Matching powers in a factorization for a well with exponential walls

(a) A particle on the line has H = −d²/dx² + V with V = 4e^(−4x) − 6e^(−2x) − 12e^(−x) + 9e^(2x) (ħ²/2m = 1). E₀ is its lowest energy. Choose the factorization so as to cancel as much of V as possible. Does it give E₀ exactly?
(b) As in (a), with V = 4e^(−4x) − 8e^(−2x) − 12e^(−x) + (15/4)e^x + 9e^(2x).
(c) As in (a), with V = 4e^(−4x) − 16e^(−2x) − 12e^(−x) + (63/4)e^x + 9e^(2x).

Bounds are rounded outwards (lower ones down, upper ones up). Gaps and percentages come from the rounded numbers as printed.

(a) Put y = e^(−x) > 0, so that y′ = −y and V = 4y⁴ − 6y² − 12y + 9/y².

For real W(x), integrating ‖ψ′ + Wψ‖² by parts gives H = A†A + U, with A = d/dx + W and U = V + W′ − W². As A†A ≥ 0, E₀ ≥ inf U, and a number lies under U if the difference can be written with no negative term. Take W = ay² + by + k + s/y, and cancel the coefficients in U of
  y⁴: 4 − a² = 0, take a = −2
  y³: −2ab = 4b = 0, so b = 0
  y²: −2ak − b² − 2a − 6 = 4k − 2 = 0, so k = 1/2
  y: −2as − 2bk − b − 12 = 4s − 12 = 0, so s = 3

With W = −2y² + 1/2 + 3/y,
  W′ = 4y² + 3/y and W² = 4y⁴ − 2y² − 12y + 1/4 + 3/y + 9/y²
  U = −1/4
is constant. A annihilates χ = exp(−∫W), and W runs from −∞ to ∞, so χ decays at both ends. So E₀ = −1/4 exactly.

For comparison: take ψ = φ = y^(17/2) e^(−7y), so that ψ′/φ = 7y − 17/2. Averaging over the normalized φ², ⟨yⁿ⁺¹⟩/⟨yⁿ⟩ = (n + 17)/14, so ⟨1/y²⟩ = 49/60, ⟨y⟩ = 17/14, ⟨y²⟩ = 153/98 and ⟨y⁴⟩ = 14535/4802. Then
  kinetic = ⟨49y² − 119y + 289/4⟩ = 153/2 − 289/2 + 289/4 = 17/4
  potential = ⟨4y⁴ − 6y² − 12y + 9/y²⟩ = 29070/2401 − 459/49 − 102/7 + 147/20 = −215193/48020
and E₀ ≤ 17/4 − 215193/48020 = −2777/12005 < −0.2313. That is too high by 0.21% of the zero-point energy (8.74).

(b) Put y = e^(−x) > 0, so that y′ = −y and V = 4y⁴ − 8y² − 12y + 15/(4y) + 9/y².

Take W = ay² + by + k + s/y, and cancel the coefficients in U of
  y⁴: 4 − a² = 0, take a = −2
  y³: −2ab = 4b = 0, so b = 0
  y²: −2ak − b² − 2a − 8 = 4k − 4 = 0, so k = 1
  y: −2as − 2bk − b − 12 = 4s − 12 = 0, so s = 3

With W = −2y² + 1 + 3/y,
  W′ = 4y² + 3/y and W² = 4y⁴ − 4y² − 12y + 1 + 6/y + 9/y²
  U = 3/(4y) − 1
  y(U + 1) = 3/4 ≥ 0
so E₀ ≥ −1, though not with equality, as U isn't constant.

It pays to cancel less. For W = −2y² + 26/25 + 3/y,
  W′ = 4y² + 3/y and W² = 4y⁴ − 104y²/25 − 12y + 676/625 + 156/(25y) + 9/y²
  U = 4y²/25 − 676/625 + 51/(100y)
  y(U + 13/30) = 4y³/25 − 2431y/3750 + 51/100 = (4/25)y(y − 5/4)² + (2/5)(y − 9/8)² + 13y/7500 + 3/800 ≥ 0
so E₀ ≥ −13/30 > −0.434.

Upper bound. The mean energy of any trial state is at least E₀. Take ψ = φ = y^(19/2) e^(−22y/3), so that ψ′/φ = 22y/3 − 19/2. Averaging over the normalized φ², ⟨yⁿ⁺¹⟩/⟨yⁿ⟩ = 3(n + 19)/44, so ⟨1/y²⟩ = 968/1377, ⟨1/y⟩ = 22/27, ⟨y⟩ = 57/44, ⟨y²⟩ = 855/484 and ⟨y⁴⟩ = 161595/42592. Then
  kinetic = ⟨484y²/9 − 418y/3 + 361/4⟩ = 95 − 361/2 + 361/4 = 19/4
  potential = ⟨4y⁴ − 8y² − 12y + 15/(4y) + 9/y²⟩ = 161595/10648 − 1710/121 − 171/11 + 55/18 + 968/153 = −926665/181016
and E₀ ≤ 19/4 − 926665/181016 < −0.369.

So −0.434 ≤ E₀ ≤ −0.369, a gap of 0.69% of the zero-point energy (9.47). Numerically (uncertified) E₀ ≈ −0.3838. On the same scale the lower bounds −1.000 and −0.434 miss it by 6.5% and 0.53%, and the upper by 0.16%.

(c) Put y = e^(−x) > 0, so that y′ = −y and V = 4y⁴ − 16y² − 12y + 63/(4y) + 9/y².

Take W = ay² + by + k + s/y, and cancel the coefficients in U of
  y⁴: 4 − a² = 0, take a = −2
  y³: −2ab = 4b = 0, so b = 0
  y²: −2ak − b² − 2a − 16 = 4k − 12 = 0, so k = 3
  y: −2as − 2bk − b − 12 = 4s − 12 = 0, so s = 3

With W = −2y² + 3 + 3/y,
  W′ = 4y² + 3/y and W² = 4y⁴ − 12y² − 12y + 9 + 18/y + 9/y²
  U = 3/(4y) − 9
  y(U + 9) = 3/4 ≥ 0
so E₀ ≥ −9, though not with equality, as U isn't constant.

It pays to cancel less. For W = −2y² + 121/40 + 3/y,
  W′ = 4y² + 3/y and W² = 4y⁴ − 121y²/10 − 12y + 14641/1600 + 363/(20y) + 9/y²
  U = y²/10 − 14641/1600 + 3/(5y)
  y(U + 128/15) = y³/10 − 2963y/4800 + 3/5 = (1/10)y(y − 4/3)² + (4/15)(y − 3/2)² + 71y/14400 ≥ 0
so E₀ ≥ −128/15 > −8.534.

Upper bound. Take ψ = φ = y^(25/2) e^(−8y), so that ψ′/φ = 8y − 25/2. Averaging over the normalized φ², ⟨yⁿ⁺¹⟩/⟨yⁿ⟩ = (n + 25)/16, so ⟨1/y²⟩ = 32/69, ⟨1/y⟩ = 2/3, ⟨y⟩ = 25/16, ⟨y²⟩ = 325/128 and ⟨y⁴⟩ = 61425/8192. Then
  kinetic = ⟨64y² − 200y + 625/4⟩ = 325/2 − 625/2 + 625/4 = 25/4
  potential = ⟨4y⁴ − 16y² − 12y + 63/(4y) + 9/y²⟩ = 61425/2048 − 325/8 − 75/4 + 21/2 + 96/23 = −692825/47104
and E₀ ≤ 25/4 − 692825/47104 < −8.458.

So −8.534 ≤ E₀ ≤ −8.458, a gap of 0.61% of the zero-point energy (12.4). Numerically (uncertified) E₀ ≈ −8.4959. On the same scale the lower bounds −9.000 and −8.534 miss it by 4.1% and 0.31%, and the upper by 0.31%.